Shifting the density of four strictly correlated atoms on 11 sites of a body-centred cubic lattice

A finite lattice model has four atoms, at most one per site. With coordinates in units of 1/√3, the sites are A (2,2,0), B (4,4,0), C (1,1,1), D (1,3,1), E (3,3,1), F (0,0,2), G (0,2,2), H (2,2,2), J (4,2,2), K (2,4,2), L (1,1,3). The soft-core pair energy 100/(1 + r⁶/64) is rounded to w = 98, 96, 77, 56, 50, 30, 20, 18, 11, 8, 4 at squared distances r² = 1, 4/3, 8/3, 11/3, 4, 16/3, 19/3, 20/3, 8, 9, 12. For 0 ≤ x ≤ 0.5 the mean occupations are ρ = A 0.4, B 0.2 + x, C 0.2 + x, D 0.6 − x, E 0.5, F 0.4, G 0.6 − x, H x, J 0.4, K 0.2, L 0.5 − x. A plan is a mixture of configurations (lists of occupied sites) with these means, and V(x) is the least mean repulsion of any plan.

The pair energies are
   B  C  D  E  F  G  H  J  K  L
A 77 98 98 98 50 77 96 77 77 56
B    20 56 98  4 11 50 77 77  8
C       96 77 98 98 98 56 56 96
D          96 56 98 98 56 98 77
E             20 56 98 98 98 50
F                96 77 18 18 98
G                   96 30 77 98
H                      96 96 98
J                         77 56
K                            56

Lower bounds. For a potential u on the sites, let c be the least of repulsion minus summed u over the 330 configurations. Averaging over a plan gives V(x) ≥ c + Σ u_i ρ_i(x), a line of slope u_B + u_C + u_H − u_D − u_G − u_L. Each u below is optimal at the stated x, and a configuration that attains c is in brackets.
1. At x = 0, u = (123, 0, 127, 148, 112, 47, 122, 142, 55, 91, 96) has c = 355 − 373 = −18 (ADFJ) and Σuρ = 399.6 − 97x, so V ≥ 381.6 − 97x.
2. At x = 0.5, u = (92, 4, 94, 71, 94, 0, 19, 124, 50, 50, 23) has c = 439 − 314 = 125 (ABCH) and Σuρ = 198.9 + 109x, so V ≥ 323.9 + 109x.
3. Lines 1 and 2 cross at x ≈ 0.28, where u = (122, 0, 107, 116, 111, 3, 71, 137, 56, 67, 68) has c = 355 − 297 = 58 (ABCL) and Σuρ = 308.9 − 11x, so V ≥ 366.9 − 11x.
4. Lines 1 and 3 cross at x ≈ 0.17, where u = (119, 0, 108, 133, 108, 15, 96, 137, 56, 87, 80) has c = 327 − 295 = 32 (ABGL) and Σuρ = 346.4 − 64x, so V ≥ 378.4 − 64x.
5. Lines 2 and 3 cross at x ≈ 0.36, where u = (122, 17, 107, 105, 128, 0, 57, 149, 71, 71, 57) has c = 385 − 345 = 40 (ABHL) and Σuρ = 305.9 + 54x, so V ≥ 345.9 + 54x.
6. Lines 1 and 4 cross at x ≈ 0.10, where u = (119, 0, 119, 138, 108, 37, 112, 132, 51, 87, 86) has c = 327 − 317 = 10 (ABGL) and Σuρ = 371 − 85x, so V ≥ 381 − 85x.
7. Lines 3 and 4 cross at x ≈ 0.22, where u = (119, 0, 105, 117, 108, 9, 77, 134, 53, 68, 74) has c = 355 − 298 = 57 (ABCL) and Σuρ = 314.4 − 29x, so V ≥ 371.4 − 29x.
8. Lines 3 and 5 cross at x ≈ 0.32, where u = (119, 2, 104, 105, 113, 0, 60, 134, 53, 56, 57) has c = 355 − 282 = 73 (ABCL) and Σuρ = 285.2 + 18x, so V ≥ 358.2 + 18x.
9. Lines 4 and 6 cross at x ≈ 0.12, where u = (119, 0, 113, 138, 108, 25, 106, 132, 51, 87, 80) has c = 327 − 305 = 22 (ABGL) and Σuρ = 358.4 − 79x, so V ≥ 380.4 − 79x.
10. Lines 5 and 8 cross at x ≈ 0.34, where u = (122, 5, 107, 105, 116, 0, 57, 137, 59, 59, 57) has c = 355 − 291 = 64 (ABCL) and Σuρ = 290.3 + 30x, so V ≥ 354.3 + 30x.

Upper bounds. At both ends, and wherever the highest line changes, a plan attains it:
x = 0: 0.4 AEGL + 0.2 DFJK + 0.1 BCDG + 0.1 BCDL + 0.1 DEFJ + 0.1 DFGJ costs 0.4·435 + 0.2·323 + 0.1·379 + 0.1·353 + 0.1·344 + 0.1·354 = 381.6.
Lines 1 and 6, x = 0.6/12 = 0.05: 0.35 AEGL + 0.2 DFJK + 0.1 BCDG + 0.1 BCDL + 0.1 DEFJ + 0.05 ADFJ + 0.05 BCGH + 0.05 EFGJ costs 0.35·435 + 0.2·323 + 0.1·379 + 0.1·353 + 0.1·344 + 0.05·355 + 0.05·373 + 0.05·318 = 376.75.
Lines 6 and 9, x = 0.6/6 = 0.1: 0.3 AEGL + 0.15 DEFJ + 0.15 DFJK + 0.1 BCDL + 0.1 BCGH + 0.05 ADFJ + 0.05 AEFK + 0.05 BCDG + 0.05 BCGJ costs 0.3·435 + 0.15·344 + 0.15·323 + 0.1·353 + 0.1·373 + 0.05·355 + 0.05·361 + 0.05·379 + 0.05·292 = 372.5.
Lines 9 and 4, x = 2/15: 7/30 AEGL + 1/6 DEFJ + 2/15 BCDL + 2/15 BCGH + 0.1 AEFK + 0.1 DFJK + 1/15 BCGJ + 1/30 ADFJ + 1/30 ADGJ costs (7/30)·435 + (1/6)·344 + (2/15)·353 + (2/15)·373 + 0.1·361 + 0.1·323 + (1/15)·292 + (1/30)·355 + (1/30)·436 = 5548/15.
Lines 4 and 7, x = 7/35 = 0.2: 0.2 AEFK + 0.2 BCGH + 0.2 DEFJ + 0.1 ADJL + 0.1 AEGL + 0.1 BCDL + 0.1 BCGJ costs 0.2·361 + 0.2·373 + 0.2·344 + 0.1·420 + 0.1·435 + 0.1·353 + 0.1·292 = 365.6.
Lines 7 and 3, x = 4.5/18 = 0.25: 0.2 AEFK + 0.2 BCGJ + 0.15 ADEL + 0.15 BCGH + 0.15 DEFJ + 0.1 BCHL + 0.05 ADFJ costs 0.2·361 + 0.2·292 + 0.15·475 + 0.15·373 + 0.15·344 + 0.1·370 + 0.05·355 = 364.15.
Lines 3 and 8, x = 8.7/29 = 0.3: 0.2 AEFK + 0.2 BCGJ + 0.2 DEFJ + 0.1 ABCL + 0.1 AEHL + 0.1 BCDH + 0.1 BCGH costs 0.2·361 + 0.2·292 + 0.2·344 + 0.1·355 + 0.1·496 + 0.1·418 + 0.1·373 = 363.6.
Lines 8 and 10, x = 3.9/12 = 0.325: 0.275 BCGJ + 0.2 AEFK + 0.15 BCDH + 0.125 DEFJ + 0.075 AEFH + 0.075 AEHL + 0.05 ABCL + 0.025 BCEL + 0.025 BCHL costs 0.275·292 + 0.2·361 + 0.15·418 + 0.125·344 + 0.075·439 + 0.075·496 + 0.05·355 + 0.025·349 + 0.025·370 = 364.05.
Lines 10 and 5, x = 8.4/24 = 0.35: 0.25 BCGJ + 0.2 AEFK + 0.2 BCDH + 0.1 AEFJ + 0.05 AEFH + 0.05 AEHL + 0.05 BCEL + 0.05 BCHL + 0.05 DEFJ costs 0.25·292 + 0.2·361 + 0.2·418 + 0.1·361 + 0.05·439 + 0.05·496 + 0.05·349 + 0.05·370 + 0.05·344 = 364.8.
Lines 5 and 2, x = 22/55 = 0.4: 0.2 AEFJ + 0.2 AEFK + 0.2 BCDH + 0.2 BCGJ + 0.1 BCEH + 0.1 BCHL costs 0.2·361 + 0.2·361 + 0.2·418 + 0.2·292 + 0.1·441 + 0.1·370 = 367.5.
x = 0.5: 0.2 AEFK + 0.2 BCEH + 0.1 ABCH + 0.1 AEFJ + 0.1 BCDH + 0.1 BCFJ + 0.1 BCGJ + 0.1 BCHJ costs 0.2·361 + 0.2·441 + 0.1·439 + 0.1·361 + 0.1·418 + 0.1·273 + 0.1·292 + 0.1·397 = 378.4.
Mixing neighbouring plans attains it in between, so V is exact throughout. Its greatest sag below its end-to-end chord is 16.08, and relative to that the largest gap was 58% with 2 lines, 15% with 3, 14% with 4, 4.2% with 5 to 7 and 1.2% with 8 or 9.

At a kink two potentials are optimal, so their difference stops a combination of counts n from fluctuating:
x | slope | in every optimal plan
0.05 | −97 → −85 | 5n(B) + 3n(AEJK) + n(C) = 6, and also n(DFGHL) = 2
0.1 | −85 → −79 | 2n(F) + n(CGL) = 2
2/15 | −79 → −64 | n(HJ) − n(CD) − 2n(FG) = −2
0.2 | −64 → −29 | 3n(ABE) − 3n(FL) − 13n(D) − 16n(GK) = −13, and also n(DGK) = 1
0.25 | −29 → −11 | 9n(FGL) + 4n(DK) + 3n(B) + n(C) = 13, and also n(FGL) = 1
0.3 | −11 → 18 | 5n(BE) − 8n(DGKL) = −3
0.325 | 18 → 30 | n(J) − n(DFL) − 2n(G) = −1
0.35 | 30 → 54 | n(BEHJK) = 2
0.4 | 54 → 109 | 34n(F) + 21n(BC) + 13n(JK) + 9n(H) + 4n(A) − 4n(G) = 51, and also n(AB) = 1
For any bias b between 54 and 109, V(x) − bx is least at x = 0.4.